A lower bound worked in full for the pyrazine radical anion (C₄H₄N₂⁻) with C1–H1 at 1.9 Å, (3e, 3o)

The model geometry is planar D2h, with these bond lengths in Å: C1–C2, C3–C4 1.36; C1–N2, C2–N1, C3–N1, C4–N2 1.37; C1–H1, C2–H2, C3–H3, C4–H4 1.09. Angles: C3–N1–C2 111°, H2–C2–N1 115°. From there C1–H1 is set to 1.9 Å, the pieces moving rigidly. H is the Coulomb Hamiltonian of 3 electrons in the 3 natural orbitals of a ²A″ CASSCF/6-31G solution, with 20 inner orbitals (17 a′, 3 a″) kept full.

Orbitals (Cs labels; main atomic weights):
1 (a′): σ(C1–H1); H1 1s 55%, C1 2p 33%
2 (a″): π*(C–N); N1 2p 35%, N2 2p 32%
3 (a′): σ*(C1–H1); H1 1s 44%, C1 2p 37%

With E_pq = Σ_σ a†_pσ a_qσ, and leaving out the constant energy of the nuclei and inner orbitals, H = Σ h_pq E_pq + ½ Σ (pq|rs)(E_pq E_rs − δ_qr E_ps). The integrals below, rounded to whole millihartrees (mEh), define this finite model, whose lower bounds say nothing about the continuum. Those not related to them by permutation symmetry are zero.
h₁₁ = −918, h₂₂ = −412, h₃₃ = −686, h₁₃ = −16
(11|11) = 482, (22|22) = 338, (33|33) = 501, (11|22) = 204, (11|33) = 478, (22|33) = 219
(12|12) = 3, (13|13) = 166, (23|23) = 3
(11|13) = −26, (12|23) = 3, (13|22) = 53, (13|33) = −1

Enclose its lowest doublet energy E by a trial state and a certificate short enough to check.

Energy bounds are rounded outwards (lower ones down, upper ones up), and floors on eigenvalues and the certificate's constant are rounded down. Gaps come from the printed energies.

The determinant Φ with occupations |210⟩ has E₀ = 2h₁₁ + h₂₂ + (11|11) + 2(11|22) − (12|12) = −1361. These orthogonal functions have its spin:
E₃₁²Φ/2, with coupling to Φ (13|13) = 166, lies −2h₁₁ + 2h₃₃ − (11|11) + (33|33) − 2(11|22) + 2(22|33) + (12|12) − (23|23) = 513 above it
On Φ and these, H − E₀ has the lower triangle [0; 166, 513]. The coefficients 1, −0.3 give E ≤ −1361 − 53.43/1.09 ≤ −1410.01. Full CI, which is numerically exact, gives E ≤ −1410.189, so the correlation energy E₀ − E is 49.189 mEh.

On 3 electrons, H is a sum over pairs of K = (h + h′)/2 + v, where h and h′ act on the pair's two electrons and v is their repulsion. A doublet has on average 1.5 singlet and 1.5 triplet pairs. Each costs at least K's lowest eigenvalue for its spin (the D condition). The normalized pair 11 has 2×(−918)/2 + 482 = −436.0, and 12 has (−918 − 412)/2 + 204 ± 3. Here are K's blocks, as rounded lower triangles, each with a floor on its eigenvalues that was proved by exact elimination.
Singlet 11, 13, 22, 33: [−436.0; −48.1, −158.0; 3.0, 4.2, −74.0; 166.0, −12.7, 3.0, −185.0] ≥ −522.5
Singlet 12, 23: [−458.0; 48.0, −327.0] ≥ −473.8
Triplet 12, 23: [−464.0; −42.0, −333.0] ≥ −476.4
Triplet 13: −490.0
So E ≥ −1.5×522.5 − 1.5×490.0 ≥ −1518.8, a gap of 221% of the correlation energy.

Holes give the Q condition. The full shell has the Fock elements F₁₁ = −918 + 482 + 2×204 − 3 + 2×478 − 166 = 759, F₂₂ = −412 + 338 + 2×204 − 3 + 2×219 − 3 = 766, F₃₃ = −686 + 501 + 2×478 − 166 + 2×219 − 3 = 1040 and F₁₃ = 60, and the energy tr(h + F) = 549. Its 3 holes have −F for h and the same repulsion, and form 1.5 singlet and 1.5 triplet pairs.
Singlet 11, 13, 22, 33: [−277.0; −79.2, −255.5; 3.0, 4.2, −428.0; 166.0, −43.8, 3.0, −539.0] ≥ −619.6
Singlet 12, 23: [−555.5; 26.0, −681.0] ≥ −686.2
Triplet 12, 23: [−561.5; −20.0, −687.0] ≥ −690.2
Triplet 13: −587.5
So E ≥ 549 − 1.5×686.2 − 1.5×690.2 = −1515.6, a gap of 214%.

Subtracting squares first does better. Let γ_pq = ⟨E_pq⟩ and Γ_pq,rs = Σ_στ ⟨a†_pσ a†_qτ a_sτ a_rσ⟩ = Γ_qp,sr = Γ_rs,pq in a real state, so that ⟨H⟩ = Σ h_pq γ_pq + ½ Σ (pr|qs) Γ_pq,rs. ‖B‖² is ⟨B†B⟩ summed over any spin components, P†_pq = a†_p↑a†_q↓ + a†_q↑a†_p↓ (one term if p = q), and σ_pq = a†_p σ a_q with Pauli's matrices.
s₁ = ‖P†₁₁ − 0.9P†₁₃ + 0.29P†₃₃‖² = 2.7041 − 1.81γ₁₁ − 0.8941γ₃₃ + 2.322γ₁₃ + 0.5Γ₁₁,₁₁ + 0.81Γ₁₃,₁₃ + 0.81Γ₁₃,₃₁ + 0.04205Γ₃₃,₃₃ − 1.8Γ₁₁,₁₃ + 0.29Γ₁₁,₃₃ − 0.522Γ₁₃,₃₃
s₂ = ‖P†₁₃ + 0.83P†₁₁ + 0.25P†₃₃‖² = 2.7514 − 1.6889γ₁₁ − 1.0625γ₃₃ − 2.16γ₁₃ + 0.34445Γ₁₁,₁₁ + Γ₁₃,₁₃ + Γ₁₃,₃₁ + 0.03125Γ₃₃,₃₃ + 1.66Γ₁₁,₁₃ + 0.2075Γ₁₁,₃₃ + 0.5Γ₁₃,₃₃
s₃ = ‖σ₁₃ − 0.3σ₃₁ − 0.04σ₂₂‖² = 0.27γ₁₁ + 0.0048γ₂₂ + 3γ₃₃ − 2.18Γ₁₃,₁₃ − 1.09Γ₁₃,₃₁ − 0.0048Γ₂₂,₂₂ + 1.8Γ₁₁,₃₃ + 0.112Γ₁₂,₂₃ + 0.056Γ₁₂,₃₂

In ⟨H⟩ − 105.2s₁ − 32.5s₂ − 52.3s₃, these coefficients change:
constant: −2.7041×105.2 − 2.7514×32.5 ≥ −373.9
γ₁₁: −918 + 1.81×105.2 + 1.6889×32.5 − 0.27×52.3 ≈ −686.82
γ₂₂: −412 − 0.0048×52.3 ≈ −412.25
γ₃₃: −686 + 0.8941×105.2 + 1.0625×32.5 − 3×52.3 ≈ −714.31
γ₁₃: −32 − 2.322×105.2 + 2.16×32.5 ≈ −206.07
Γ₁₁,₁₁: 241 − 0.5×105.2 − 0.34445×32.5 ≈ 177.21
Γ₁₃,₁₃: 478 − 0.81×105.2 − 32.5 + 2.18×52.3 ≈ 474.3
Γ₁₃,₃₁: 166 − 0.81×105.2 − 32.5 + 1.09×52.3 ≈ 105.3
Γ₂₂,₂₂: 169 + 0.0048×52.3 ≈ 169.25
Γ₃₃,₃₃: 250.5 − 0.04205×105.2 − 0.03125×32.5 ≈ 245.06
Γ₁₁,₁₃: −52 + 1.8×105.2 − 1.66×32.5 = 83.41
Γ₁₁,₃₃: 166 − 0.29×105.2 − 0.2075×32.5 − 1.8×52.3 ≈ 34.61
Γ₁₂,₂₃: 6 − 0.112×52.3 ≈ 0.14
Γ₁₂,₃₂: 106 − 0.056×52.3 ≈ 103.07
Γ₁₃,₃₃: −2 + 0.522×105.2 − 0.5×32.5 ≈ 36.66
Sharing each, unrounded, among its equal moments gives new integrals, and a new K.
Singlet 11, 13, 22, 33: [−332.41; −13.88, −120.97; 3.00, 4.24, −73.75; 34.61, −46.93, 3.00, −224.19] ≥ −342.55
Singlet 12, 23: [−342.54; 0.09, −341.28] ≥ −342.55
Triplet 12, 23: [−348.54; 0.05, −347.28] ≥ −348.55
Triplet 13: at least −331.56
So E ≥ −373.9 − 1.5×342.55 − 1.5×348.55 = −1410.55, a gap of 0.73%, and with the short trial state −1410.55 ≤ E ≤ −1410.01.

What each square buys, with the weights optimized afresh each time:
square | E ≥ with those up to it | E ≥ with all but it
s₁ | −1458.3 | −1495.2
s₂ | −1424.6 | −1427.0
s₃ | −1410.6 | −1424.6

A semidefinite program over all squares of aa, a†a† and a†a (DQG) certifies −1410.256 (a gap of 0.14%, in 0.01 s). Adding T1 and T2′, the sums of two squares of cubic operators whose three-electron terms cancel, gives −1410.190 (exact but for rounding).